Boundary terms in a cluster bound for the t–J–V model on a branched chain with three sites per cell at n = 1/2

Spin-½ electrons move on an infinite one-dimensional lattice with sites A, B and C in each cell, and the operators c are projected so that no site is doubly occupied. Each cell's bonds, with the far end's cell offset in brackets, are of two types:
  α: A–C, B–C
  β: C–C(1)
Coordination numbers are 1 for A and B, and 4 for C.

  H = Σ_bonds [−t T_ij + V n_i n_j + J(S_i·S_j − (1/4) n_i n_j)],

with T_ij = Σ_σ (c†_iσ c_jσ + h.c.), n_i = n_i↑ + n_i↓ and S_i the spin at i. Here t = 1, V = 2 and J = 2. There are n = 1/2 electrons per site, or 3/2 per cell, and e is the ground-state energy per site.

Take the cluster A0 C0 A1 B1 C1 C2, with sites numbered 1 to 6 in that order. Sites are named by position, so B1 is site B of cell 1. Which equalities between the means of equivalent operators raise its lower bound on e most, starting from equal weights?

Bounds are rounded outwards (lower ones down, upper ones up). Gaps and percentages come from the printed numbers.

Averaging a ground state over the lattice's symmetries keeps its energy and gives equivalent terms equal means. The equivalent sites are A ~ B. So if a cluster operator h has the same total coefficient, for each type of term, as one cell of H − μ Σ n_i, then 3e − 1.5μ = ⟨h⟩, which is at least the lowest level λ of h over all sectors of particle number and Sᶻ. Each bound has its own best μ, and a cluster's means refer to a mixture of the lowest states of h with the right density. The cluster has the bonds α 12 35 45, β 25 56. Equal weights give
  h = −(2/3)(T_12 + T_35 + T_45) − 0.5(T_25 + T_56) + (4/3)(S_1·S_2 + S_3·S_5 + S_4·S_5) + (n_1 n_2 + n_3 n_5 + n_4 n_5) + (S_2·S_5 + S_5·S_6) + 0.75(n_2 n_5 + n_5 n_6) − μ[(2/3)(n_1 + n_3 + n_4) + (1/3)(n_2 + n_5 + n_6)],
and e ≥ −0.6035 at μ ≈ 0.04. The largest sector has 90 states. Some of the means that should agree are (uncertified)
  T_12 0.933, T_35 0.662, T_45 0.662;
  S_1·S_2 −0.009, S_3·S_5 −0.098, S_4·S_5 −0.098;
  n_1 n_2 0.023, n_3 n_5 0.134, n_4 n_5 0.134;
  T_25 0.220, T_56 0.597;
  S_2·S_5 −0.034, S_5·S_6 −0.109;
  n_1 0.608, n_3 0.490, n_4 0.490;
  n_2 0.402, n_5 0.457, n_6 0.466.

Upper bounds come from trial states. Uncorrelated sites, filled at random, have energy 0.375. A Fermi sea with one fixed spin direction on each site in a doubled cell (a net spin of 0.25 per site, densities that differ by up to 0.68 on equivalent sites) gives e ≤ −0.3384. Matrix-product states of bond dimension 16, 40 and 100 give e ≤ −0.4633, −0.4678 and −0.4686. A gap is the distance from a lower bound to −0.4686, relative to the energy 0.375 + 0.4686 = 0.8436 gained over the uncorrelated sites.

If operators F and G are equivalent in the lattice, a multiple of F − G may be added to h, and the best one forces ⟨F⟩ = ⟨G⟩. We write S_ij = ½ c†_i σ c_j + h.c. (σ being the Pauli matrices). For the five types of operator whose means disagree most, among simple ones on up to three orbitals, imposing just the most violated relation gives
  T_36 − T_15, with mean 0.551: e ≥ −0.5697;
  T_56 − T_25, with mean 0.377: e ≥ −0.5794;
  n_3 T_46 − n_4 T_23, with mean 0.286: e ≥ −0.5867;
  T_12 − T_45, with mean 0.271: e ≥ −0.5814;
  n_5 T_36 − n_2 T_15, with mean 0.270: e ≥ −0.5821.
Each step below makes such trials and keeps the best, reoptimizing all coefficients. An arrow is a translation, and ~ another symmetry.
step | F | G | their sites | ⟨F⟩, ⟨G⟩ before | both after | lower bound | its rise as a share of the starting gap
1 | T_36 | T_15 | A1 C2 → A0 C1 | 0.649, 0.098 | 0.240 | −0.5697 | 25%
2 | T_12 | T_35 | A0 C0 → A1 C1 | 0.894, 0.604 | 0.755 | −0.5521 | 13%
3 | n_1 n_5 | n_4 n_6 | A0 C1 ~ B1 C2 | 0.310, 0.016 | 0.238 | −0.5399 | 9.0%
4 | T_12 | T_45 | A0 C0 ~ B1 C1 | 0.754, 0.530 | 0.650 | −0.5306 | 6.9%
5 | n_5 | n_2 | C1 → C0 | 0.430, 0.303 | 0.407 | −0.5268 | 2.8%
6 | T_23 | T_15 | C0 A1 ~ A0 C1 | 0.440, 0.275 | 0.308 | −0.5238 | 2.2%
7 | n_5 T_24 | n_5 T_36 | C1 C0 B1 ~ C1 A1 C2 | 0.144, 0.101 | 0.118 | −0.5231 | 0.5%
8 | T_46 | T_36 | B1 C2 ~ A1 C2 | 0.380, 0.320 | 0.329 | −0.5223 | 0.6%
9 | S_6·S_23 | S_2·S_46 | C2 C0 A1 ~ C0 B1 C2 | 0.007, −0.024 | −0.018 | −0.5216 | 0.5%
10 | n_5 | n_6 | C1 → C2 | 0.408, 0.335 | 0.405 | −0.5207 | 0.7%
11 | n_1 | n_4 | A0 ~ B1 | 0.593, 0.524 | 0.554 | −0.5199 | 0.6%
12 | n_6 T_25 | n_2 T_56 | C2 C0 C1 ~ C0 C1 C2 | 0.120, 0.088 | 0.108 | −0.5192 | 0.5%
13 | S_2·S_34 | S_6·S_34 | C0 A1 B1 ~ C2 A1 B1 | −0.069, −0.107 | −0.083 | −0.5187 | 0.4%
14 | n_3 T_15 | n_1 T_23 | A1 A0 C1 ~ A0 C0 A1 | 0.154, 0.117 | 0.145 | −0.5182 | 0.4%
15 | S_3·S_15 | S_1·S_23 | A1 A0 C1 ~ A0 C0 A1 | −0.046, −0.081 | −0.058 | −0.5168 | 1.0%

At step 2 the largest mismatch, 0.350 between n_5 T_12 and n_6 T_45, would have gained 0.0070, against 0.0176 for the one kept. Steps 1, 3, 6, 7, 8, 9, 12, 13, 14 and 15 bring in operators that h did not contain. Rounded to three decimals, the final certificate, at μ = 0.354, adds to h
  0.311(T_36 − T_15) + 0.307(T_12 − T_35) − 0.086(n_1 n_5 − n_4 n_6) + 0.3(T_12 − T_45) + 0.133(n_5 − n_2) + 0.176(T_23 − T_15) + 0.125(n_5 T_24 − n_5 T_36) + 0.13(T_46 − T_36) − 0.042(S_6·S_23 − S_2·S_46) + 0.208(n_5 − n_6) + 0.114(n_1 − n_4) + 0.128(n_6 T_25 − n_2 T_56) + 0.118(S_2·S_34 − S_6·S_34) + 0.209(n_3 T_15 − n_1 T_23) + 0.242(S_3·S_15 − S_1·S_23).
With 0, 1, 2, … electrons the lowest levels are about 0.00, −1.58, −2.082, −2.081, −2.081, −2.081, 0.82. The proved minimum gives e ≥ [−2.0816 + 0.354 × 1.5]/3 ≥ −0.5169. A separate certificate, not shown, has less rounded coefficients, and its own minimum over all particle numbers gives −0.5168.

Optimizing the weights of H's terms imposes 13 relations and gives −0.5360. Whole families add to that:
family | more relations | lower bound | share of that gap closed
+ T_ij | 4 | −0.5172 | 28%
+ n_k T_ij | 28 | −0.5198 | 24%
+ S_k·S_ij | 28 | −0.5215 | 22%
+ n_k S_i·S_j | 28 | −0.5342 | 2.7%
+ S_i·S_j | 4 | −0.5344 | 2.4%
+ n_i n_j | 4 | −0.5347 | 1.9%
+ n_k n_i n_j | 8 | −0.5354 | 0.9%
+ the families on up to two orbitals together | 12 | −0.5151 | 31%
+ the families on up to three orbitals together | 104 | −0.5110 | 37%
The single families' largest mismatches at the optimized weights are T_36 0.506 against T_15 0.262; n_5 T_36 0.190 against n_2 T_15 0.084; S_3·S_24 −0.130 against S_4·S_36 −0.197; n_6 S_3·S_4 −0.056 against n_2 S_3·S_4 −0.074; S_2·S_3 −0.036 against S_4·S_6 −0.061; n_1 n_5 0.218 against n_3 n_6 0.186; n_2 n_3 n_4 0.099 against n_3 n_4 n_6 0.075.
The last row took 2 s from a warm start, and the 15 chosen relations reach 94% of its gain over their starting point.

The gap 0.0424 of the best bound splits among the terms of H by the difference of their uncertified means:
term | coefficient per site | mean in the bound | in the best trial state | part of the gap
T_ij on α bonds | −2/3 | 0.6320 | 0.6434 | −0.008
S_i·S_j on α bonds | 4/3 | −0.0866 | −0.0790 | 0.010
n_i n_j on α bonds | 1 | 0.1290 | 0.1163 | −0.013
T_ij on β bonds | −1/3 | 0.3917 | 0.2749 | 0.039
S_i·S_j on β bonds | 2/3 | −0.0512 | −0.0293 | 0.015
n_i n_j on β bonds | 0.5 | 0.1232 | 0.1211 | −0.001

Result: −0.5110 ≤ e ≤ −0.4686, a gap of 5.0%. The lower bound comes from adding the families on up to three orbitals together, by a separate certificate that is not shown. The best mean-field energy found, −0.3384, is too high by 0.1302 to 0.1726.